Choosing moments to bound the energy of a C₁₂H₁₂ non-Kekulé diradical with one pentagon in the Hubbard model

The molecule is C₁₂H₁₂, with the SMILES [CH2]C=CC1=CC(=C)C(C([CH2])=C)=C1. Its 12 carbons, numbered in that order, have one π orbital each, and the 12 bonds are 1–2–…–7, 8–9–10, 4–12, 6–8, 8–12 and 9–11. The Hamiltonian is H = −t Σ hᵢⱼ + U Σ nᵢ↑nᵢ↓, where hᵢⱼ = Σσ (c†ᵢσ cⱼσ + h.c.) hops along a bond. Here t = 1 and U = 2, so energies are in units of t.

E₀ is the lowest energy of this finite lattice model with 12 π electrons. Which of 11 families of constraints raise a lower bound on it most cheaply?

Bounds are rounded outwards (lower ones down, upper ones up). Unless stated otherwise, gaps and percentages come from the printed numbers.

The Hückel levels are −2.353, −1.744, −1.414, −1, −0.567, 0 (twice), 0.339, 1.184, 1.414, 2 and 2.141, so 12 free electrons leave an open shell, with two in the two orbitals at 0, at a total of −14.16. With the interaction, the best determinant found, which breaks spin symmetry with |n↑ − n↓| up to 0.71, gives E₀ ≤ −8.757, and a Lanczos vector of spin 0 over 853,776 determinants gives E₀ ≤ −9.447. Their difference, 0.690, serves as the correlation energy.

A ground state makes the matrix ⟨A†B⟩ positive semidefinite for A, B in any list of operators, and has ⟨A†(Σnᵢ − 12)⟩ = 0, so the least ⟨H⟩ under these conditions is a lower bound. The first list has 1, cᵢσ, nᵢ, nᵢ↑nᵢ↓, cᵢ↑cᵢ↓, the spins Sᵢ and their adjoints. Averaging over spin rotations and the symmetry (10↔11) leaves 413 unknown moments, and the bound is −14.111. No state has the optimal moments found. They make atom 9 empty, single and double with probabilities p₀ = 0.000, p₁ = 1.000 and p₂ = 0.000, for which Cauchy–Schwarz limits √(⟨h₈₉⟩² + ⟨h₉,₁₀⟩² + ⟨h₉,₁₁⟩²) to √(8p₁)(√p₀ + √p₂) = 0.00, yet they have √(0.763² + 1.298² + 1.298²) = 1.99.

At atom 4 the equations of motion are
  [c₄↑, H] = −c₃↑ − c₅↑ − c₁₂↑ + 2n₄↓c₄↑,
  [n₄↓c₄↑, H] = 2n₄↓c₄↑ − (n₄↓c₃↑ − S⁻₄c₃↓ + c†₃↓c₄↑c₄↓) − (n₄↓c₅↑ − S⁻₄c₅↓ + c†₅↓c₄↑c₄↓) − (n₄↓c₁₂↑ − S⁻₄c₁₂↓ + c†₁₂↓c₄↑c₄↓).
They suggest some of these 11 candidates, each taken together with adjoints, spin-rotated images and i ↔ j:
- Hubbard operators: nᵢ↓cᵢ↑ on the 12 atoms
- hops: Σσ c†ᵢσ cⱼσ on the 12 bonds
- triplet pairs: cᵢ↑cⱼ↑ on the 12 bonds
- spin-dressed electrons: Sᶻᵢcⱼ↑ + S⁻ᵢcⱼ↓ on the 12 bonds
- pair-dressed holes: c†ⱼ↓cᵢ↑cᵢ↓ on the 12 bonds
- electron triples: cᵢ↑cᵢ↓cⱼ↑ on the 12 bonds
- assisted hops: Σσ (nᵢ,−σ − ½)c†ᵢσ cⱼσ on the 12 bonds
- distant spin dressings: Sᶻᵢcₖ↑ + S⁻ᵢcₖ↓ on the 16 pairs i, k two bonds apart
- distant pairs: cᵢσ cₖσ′ on the 16 pairs i, k two bonds apart
- two-site density matrices: ρ ⪰ 0 on the 12 bonds
- three-site density matrices: ρ ⪰ 0 on the 16 connected triples

Each round tries every candidate left. The table gives the share of the remaining gap that it closes, and in brackets the moments that it adds. Of those that close at least 2% and a third of the round's largest share, the best per added moment is kept. A row ends when its family is kept, and too large means over 3500 moments. Nothing tried in round 6 reaches 2%, so we stop there. Figures for sets whose bounds aren't printed use unrounded values.

candidate | round 1 | round 2 | round 3 | round 4 | round 5 | round 6
Hubbard operators | 83% (167) | 75% (134)
hops | 42% (334) | 24% (312) | 0% (312) | <0.1% (312) | 0.1% (278) | too large
triplet pairs | 0% (56) | 1% (56) | 0% (56) | 0% (56) | 0% (56) | 0% (41)
spin-dressed electrons | 0% (442) | 46% (409) | 57% (609)
pair-dressed holes | 47% (417) | 22% (395) | 11% (595) | 11% (937) | too large | too large
electron triples | 0% (289) | 7% (267) | 0% (267) | 0% (252) | 0% (252) | 0.1% (164)
assisted hops | 40% (923) | 23% (890) | 0% (875) | <0.1% (875) | <0.1% (875) | too large
distant spin dressings | 0% (675) | 12% (675) | 44% (874) | 51% (1338)
distant pairs | 1% (365) | 8% (365) | 0.3% (336) | 12% (336) | 0% (305) | too large
two-site density matrices | 33% (33)
three-site density matrices | 65% (1071) | 48% (1038) | 26% (994) | 29% (833) | 8% (775)

round | added | moments | largest block | seconds for the kept set | E₀ ≥ | gap/correlation energy
1 | two-site density matrices | 446 | 22 | 0.4 | −12.569 | 452%
2 | Hubbard operators | 580 | 22 | 0.5 | −10.230 | 113%
3 | spin-dressed electrons | 1189 | 44 | 2.0 | −9.787 | 49%
4 | distant spin dressings | 2527 | 73 | 12 | −9.615 | 24%
5 | three-site density matrices | 3302 | 73 | 24 | −9.601 | 22%

The spin-dressed electrons work together with the two-site density matrices: they raise the bound by under 0.001 in round 1, but by 1.444 in round 2. Once the Hubbard operators are in, the gain from three-site density matrices falls from 1.512 to 0.207. Leaving one family out of the final set multiplies its gap by 1.00 (two-site density matrices), 3.5 (Hubbard operators), 2.4 (spin-dressed electrons), 1.56 (distant spin dressings) and 1.09 (three-site density matrices).

Here are some uncertified moments of the optima found, beside the symmetry-averaged trial state's. Some spin correlations are left out.

moment | round 1 | round 2 | round 5 | trial state
⟨n₁⟩ | 1.000 | 0.998 | 0.989 | 0.985
⟨n₂⟩ | 1.000 | 0.996 | 0.995 | 0.994
⟨n₃⟩ | 0.981 | 0.982 | 0.979 | 0.970
⟨n₄⟩ | 1.006 | 1.011 | 1.008 | 1.009
⟨n₅⟩ | 1.010 | 1.012 | 1.029 | 1.044
⟨n₁↑n₁↓⟩ | 0.071 | 0.099 | 0.119 | 0.125
⟨n₂↑n₂↓⟩ | 0.072 | 0.158 | 0.165 | 0.169
⟨n₃↑n₃↓⟩ | 0.053 | 0.112 | 0.143 | 0.147
⟨n₄↑n₄↓⟩ | 0.052 | 0.169 | 0.189 | 0.196
⟨n₅↑n₅↓⟩ | 0.054 | 0.118 | 0.161 | 0.180
⟨h₁₂⟩ | 1.401 | 1.446 | 1.450 | 1.483
⟨h₂₃⟩ | 1.310 | 1.120 | 1.073 | 1.045
⟨h₃₄⟩ | 1.178 | 1.055 | 1.131 | 1.119
⟨h₄₅⟩ | 1.069 | 1.073 | 1.102 | 1.111
⟨h₄,₁₂⟩ | 1.008 | 0.957 | 0.851 | 0.836
⟨S₁·S₂⟩ | – | – | −0.369 | −0.375
⟨S₂·S₃⟩ | – | – | −0.201 | −0.183
⟨S₃·S₄⟩ | – | – | −0.208 | −0.203
⟨S₄·S₅⟩ | – | – | −0.198 | −0.200

The mean occupations per one-electron orbital, each rounded on its own, are:

level | round 1 | round 2 | round 5 | trial state
−2.353 | 1.993 | 1.976 | 1.963 | 1.962
−1.744 | 1.994 | 1.960 | 1.949 | 1.947
−1.414 | 1.993 | 1.940 | 1.932 | 1.923
−1.000 | 1.992 | 1.885 | 1.891 | 1.892
−0.567 | 1.928 | 1.697 | 1.806 | 1.857
0.000 | 1.008 | 0.975 | 1.007 | 1.000
0.339 | 0.017 | 0.408 | 0.203 | 0.172
1.184 | 0.021 | 0.075 | 0.083 | 0.083
1.414 | 0.027 | 0.055 | 0.069 | 0.074
2.000 | 0.002 | 0.028 | 0.047 | 0.046
2.141 | 0.018 | 0.025 | 0.043 | 0.044

With the multipliers checked in interval arithmetic, the families kept give −9.601 ≤ E₀ ≤ −9.447. For other values of U, here is the bracket with the first list and Hubbard operators, and the share of it that one more family closes.

U | 1 | 4 | 8 | 16
E₀ ≤ | −11.567 | −6.488 | −3.712 | −1.933
E₀ ≥ | −11.939 | −7.796 | −5.067 | −2.848
hops | 0% | 0% | 0% | 0%
triplet pairs | 0% | 0% | 0% | 0%
spin-dressed electrons | 57% | 56% | 59% | 64%
pair-dressed holes | 10% | 7% | 5% | 2%
electron triples | 0% | 0% | 0% | 0%
assisted hops | 0% | 0% | 0% | 0%
distant spin dressings | 53% | 32% | 21% | 11%
distant pairs | 0% | 0% | 0% | 0%
two-site density matrices | 0% | 0% | 0% | 0%
three-site density matrices | 30% | 28% | 33% | 38%